Quantum bond vibrations in a C₂₀H₁₂ skeleton with two four-membered rings, two five-membered rings and one six-membered ring

In a Su–Schrieffer–Heeger model without Coulomb terms, 20 π electrons in all, each of spin ½, move on 20 carbon atoms, bonded along 1–2–3–4–5–6–7–8–9–10–7, 1–20–19–3, 4–8, 5–12–13–14–15–16–17–18–13, 6–11–12. The one-electron matrix h has −t on each of the 24 bonds, and each t is the coordinate of its own untruncated oscillator, with the potential (t − 1)²/κ and the quantum ω. In units of an unstrained bond's hopping, κ = 1 and ω = 0.1. Enclose the ground energy E, counted from the free oscillators' zero-point energy.

Bounds are rounded outwards (lower ones down, upper ones up), and both terms of a bond's energy are rounded so as to lower it. The tables' gaps come from the printed numbers.

At t = 1, det(x + h) = x(x − 1)(x + 1)(x² + x − 1)(x¹⁵ − x¹⁴ − 21x¹³ + 20x¹² + 172x¹¹ − 156x¹⁰ − 695x⁹ + 595x⁸ + 1442x⁷ − 1141x⁶ − 1452x⁵ + 1017x⁴ + 605x³ − 346x² − 64x + 32). The occupied Hückel levels are −2.661, −2.181, −2.060, −1.785, −1.237, −1.117, −1.000, −0.618, −0.464, −0.342, which before rounding give −26.928. A Lewis structure that doubles 1–2, 3–4, 5–12, 6–11, 7–10, 8–9, 13–18, 14–15, 16–17, 19–20, at t = 2, gives E ≤ −10·3 = −30.

At any geometry the electrons' energy is at least −tr|X|, with X = h − μ, and tr|X| ≤ tr(A + XA⁻¹X)/2 for every matrix A > 0. That is quadratic in the t's, so H lies above a set of softened harmonic oscillators. For μ = 0 and a diagonal A, each atom adds −A/2. A bond gains −ct², with c the mean of 1/A on its two atoms, and its ground energy is −c/(1 − κc) + (ω/2)(√(1 − κc) − 1).
A = 2.6, as in McClelland's bound, gives E ≥ −20·1.3 − 24(0.625 + 0.0108) = −41.2592. Better, take A = 2.4 on the twelve atoms with two bonds and 2.8 on the eight atoms with three bonds:
eight bonds of type 2–2: c = 5/12, 1 − κc = 7/12, energy −0.7143 − 0.0119
eight bonds of type 2–3: c = 65/168, 1 − κc = 103/168, energy −0.6311 − 0.0109
eight bonds of type 3–3: c = 5/14, 1 − κc = 9/14, energy −0.5556 − 0.01
So E ≥ −(12·2.4 + 8·2.8)/2 − 8·0.7262 − 8·0.642 − 8·0.5656 = −41.0704.

From above, relaxing the bonds to t = 1 + κp, with p the bond order, moves the levels to −3.98, −3.45, −3.29, −2.72, −1.97, −1.77, −1.68, −1.05, −0.93, −0.76, at an elastic cost of 8.254. From the unrounded levels, that determinant gives E ≤ −34.951, and mixing in states with one phonon and one electron–hole pair gives E ≤ −35.058 (50 ms). The unrounded levels' HOMO–LUMO gap goes from 0.342 to 0.893. The tables give upper minus lower bound relative to the upper bound's gain over Hückel, here 8.130. The choice A = |X|, with μ at the Fermi level, makes the inequality exact at one geometry. At the relaxed one its diagonal is 2.08, 2.03, 2.32, 2.42, 2.09, 2.31, 2.23, 2.11, 2.03, 1.97, 1.80, 2.27, 2.49, 2.15, 2.23, 2.18, 2.23, 2.15, 2.03, 2.08. The first two rows are worked above, and the last bound is a separate certificate with a full matrix A.
A | E ≥ | gap
a number | −41.2592 | 76%
by number of bonds | −41.0704 | 74%
|X| with every t ≈ 1.56 | no bound: the oscillators are unstable | undefined
|X| at the relaxed geometry | no bound: the oscillators are unstable | undefined
optimized (0.6 s) | −35.653 | 7.3%

The optimized A leaves frequencies of 0.06 to 0.82 times ω. Against the determinant it loses 0.702, 27% of that in the potential's minimum and 73% in zero-point energy, while the phonon admixture gains 0.107. Uncertified:
bonds | Hückel p | relaxed t | mean t in the lower bound
1–2, 19–20 | 0.67 | 1.68 | 1.70
1–20 | 0.63 | 1.62 | 1.56
2–3, 3–19 | 0.59 | 1.60 | 1.55
3–4 | 0.40 | 1.35 | 1.41
4–5 | 0.59 | 1.59 | 1.58
4–8 | 0.58 | 1.62 | 1.55
5–6 | 0.36 | 1.09 | 1.31
5–12 | 0.43 | 1.62 | 1.42
6–7 | 0.71 | 1.72 | 1.68
6–11 | 0.44 | 1.60 | 1.43
7–8 | 0.34 | 1.52 | 1.31
7–10 | 0.41 | 1.17 | 1.39
8–9 | 0.47 | 1.22 | 1.46
9–10 | 0.67 | 1.92 | 1.69
11–12 | 0.62 | 1.50 | 1.62
12–13 | 0.42 | 1.36 | 1.37
13–14, 13–18 | 0.60 | 1.62 | 1.60
14–15, 17–18 | 0.68 | 1.68 | 1.68
15–16, 16–17 | 0.66 | 1.66 | 1.65

one change | range of relaxed t | E ≥, relaxed A | E ≥, optimized A | E ≤ | gap
ω = 0.03 | as above | unstable | −35.295 | −34.985 | 3.8%
ω = 0.3 | as above | unstable | −36.614 | −35.237 | 17%
ω = 0.5 | as above | unstable | −37.484 | −35.385 | 25%
ω = 1 | as above | unstable | −39.428 | −35.677 | 43%
κ = 0.1 | 1.03 to 1.07 | −27.803 | −27.800 | −27.734 | 8.2%
κ = 0.2 | 1.07 to 1.15 | −28.676 | −28.668 | −28.541 | 7.9%
κ = 0.3 | 1.10 to 1.22 | −29.552 | −29.534 | −29.349 | 7.6%
κ = 1.2 | 1.06 to 2.13 | unstable | −37.442 | −36.726 | 7.3%
κ = 1.5 | 1.00 to 2.44 | unstable | −40.155 | −39.250 | 7.3%